Weighted Anderson clusters for the spin-3/2 Heisenberg bond-alternating chain with three-site exchange

Each cell n ∈ ℤ has spins aₙ and bₙ of length 3/2 (ħ = 1), and

H = Σₙ [aₙ·bₙ + 0.25 bₙ·aₙ₊₁ + 0.5 ({aₙ·bₙ, bₙ·aₙ₊₁} + {bₙ·aₙ₊₁, aₙ₊₁·bₙ₊₁})],

where braces are an anticommutator. Bound the ground-state energy per cell, e, by sharing each coupling among its copies in a finite cluster, equally and then optimally.

Gaps come from the printed, rounded bounds.

If the translates of K add up to H, then e is at least K's lowest level. All bounds are verified and rounded outwards. On the consecutive sites a₁, b₁, a₂, b₂ (written a₁…b₂), equal shares give

K = (1/2) (a₁·b₁ + a₂·b₂ + {a₁·b₁, b₁·a₂} + {b₁·a₂, a₂·b₂}) + (1/4) b₁·a₂.

For total spin 0, with a₁ + b₁ of length 0, 1, 2 or 3, the matrix is [[−15/4, −125√3/16, 0, 0], [−125√3/16, −1/8, −13√15/10, 0], [0, −13√15/10, 9/8, 21√35/80], [0, 0, 21√35/80, −12]]. The lowest sectors of K begin at −16.264 for total spin 0 (4 multiplets), −14.863 for 1 (9), −12.128 for 2 (11) and −8.375 for 3 (10). So e ≥ −16.264.

On a₁…a₃, equal shares give

K = (1/2) (a₁·b₁ + a₂·b₂ + {b₁·a₂, a₂·b₂}) + (1/8) (b₁·a₂ + b₂·a₃) + (1/4) ({a₁·b₁, b₁·a₂} + {a₂·b₂, b₂·a₃}).

The lowest sectors of K begin at −13.582 for total spin ½ (20 multiplets), −15.3542 for 3/2 (34), −13.650 for 5/2 (36) and −11.164 for 7/2 (30). So e ≥ −15.355.

The lowest multiplet has ⟨a₁·b₁⟩ = −3.064 and ⟨a₂·b₂⟩ = −3.109; ⟨b₁·a₂⟩ = 2.15 and ⟨b₂·a₃⟩ = 2.04; ⟨{a₁·b₁, b₁·a₂}⟩ = −12.76 and ⟨{a₂·b₂, b₂·a₃}⟩ = −12.26. To first order, moving part of a positive coupling to a copy with a higher mean raises the level. Optimizing and rounding gives

K = 0.5 a₁·b₁ + 0.5 a₂·b₂ + 0.75 b₁·a₂ − 0.5 b₂·a₃ + 0.25 {a₁·b₁, b₁·a₂} + 0.25 {a₂·b₂, b₂·a₃} + 0.5 {b₁·a₂, a₂·b₂}.

The lowest sectors of K begin at −13.451 for total spin ½, −15.31903 for 3/2, −13.507 for 5/2 and −10.927 for 7/2. So e ≥ −15.320. This cluster's −15.318 in the table below uses the shares before rounding.

Matrix-product states of bond dimension χ give e ≤ −13.803 (χ = 2), −14.435 (χ = 4), −14.530 (χ = 8), −14.563 (χ = 16), −14.572 (χ = 32) and −14.575 (χ = 48). For 5 of the 8 clusters tried, picked by their results, the table has the lower bound with equal shares, that level's total spin, and the bound with optimized shares. A gap is the distance to −14.575 as a fraction of |e| ≈ 14.575.

cluster | spins | states | equal shares | total spin | gap | optimized | gap | time
a₁…b₂ | 4 | 256 | −16.264 | 0 | 12% | −16.264 | 12% | 0.01 s
a₁…a₃ | 5 | 1024 | −15.355 | 3/2 | 5.4% | −15.318 | 5.1% | 0.04 s
a₁…b₃ | 6 | 4096 | −15.410 | 0 | 5.7% | −15.284 | 4.9% | 0.2 s
b₁…a₄ | 6 | 4096 | −14.993 | 3 | 2.9% | −14.990 | 2.8% | 0.2 s
a₁…a₄ | 7 | 16384 | −15.013 | 3/2 | 3.0% | −14.941 | 2.5% | 0.6 s

So −14.941 ≤ e ≤ −14.575. The lower bound comes from the row a₁…a₄, whose shares are listed below. On a₁…b₃ optimizing gains 0.126. With the rest kept equal, reweighting aₙ·bₙ alone recovers over 99.9% of the unrounded gain; bₙ·aₙ₊₁ alone, under 0.1%; {aₙ·bₙ, bₙ·aₙ₊₁} and {bₙ·aₙ₊₁, aₙ₊₁·bₙ₊₁} alone, 82% (separate gains need not add up).

On a₁…a₄, the rounded shares below, listed from left to right, prove e ≥ −14.941. At the optimum, some state of the lowest level gives all copies of a term one mean. The means are uncertified.

term | copies' means at equal shares | new shares | common mean at the optimum | trial state
aₙ·bₙ | −3.16, −2.99, −3.11 | 0.07, 0.61, 0.32 | −3.070 | −3.033
bₙ·aₙ₊₁ | 2.15, 2.09, 2.07 | 0.33, −0.08, 0 | 2.108 | 2.086
{aₙ·bₙ, bₙ·aₙ₊₁} | −13.03, −11.97, −12.37 | 0.09, 0.23, 0.18 | −12.388 | −12.063
{bₙ·aₙ₊₁, aₙ₊₁·bₙ₊₁} | −12.37, −12.51 | 0.25, 0.25 | −12.407 | −12.063

Periodic rings have the uncertified energies per cell −11.9431 for 3 cells (above [−14.941, −14.575]) and −14.9298 for 4 (inside).

With coupling J on {aₙ·bₙ, bₙ·aₙ₊₁} and {bₙ·aₙ₊₁, aₙ₊₁·bₙ₊₁}, the cluster a₁…a₃ has these rounded best shares. The upper bounds use χ ≤ 16.

J | equal-share bound | shares of aₙ·bₙ | bₙ·aₙ₊₁ | {aₙ·bₙ, bₙ·aₙ₊₁} | e ≥ | e ≤
0.25 | −8.983 | 0.4, 0.6 | 0.6, −0.35 | 0.15, 0.1 | −8.959 | −8.560
0.75 | −21.760 | 0.8, 0.2 | 0.95, −0.7 | 0.35, 0.4 | −21.710 | −20.598
1 | −28.176 | 1, 0 | 1, −0.75 | 0.5, 0.5 | −28.115 | −26.640
1.5 | −41.025 | 1.6, −0.6 | 1.1, −0.85 | 0.7, 0.8 | −40.932 | −38.734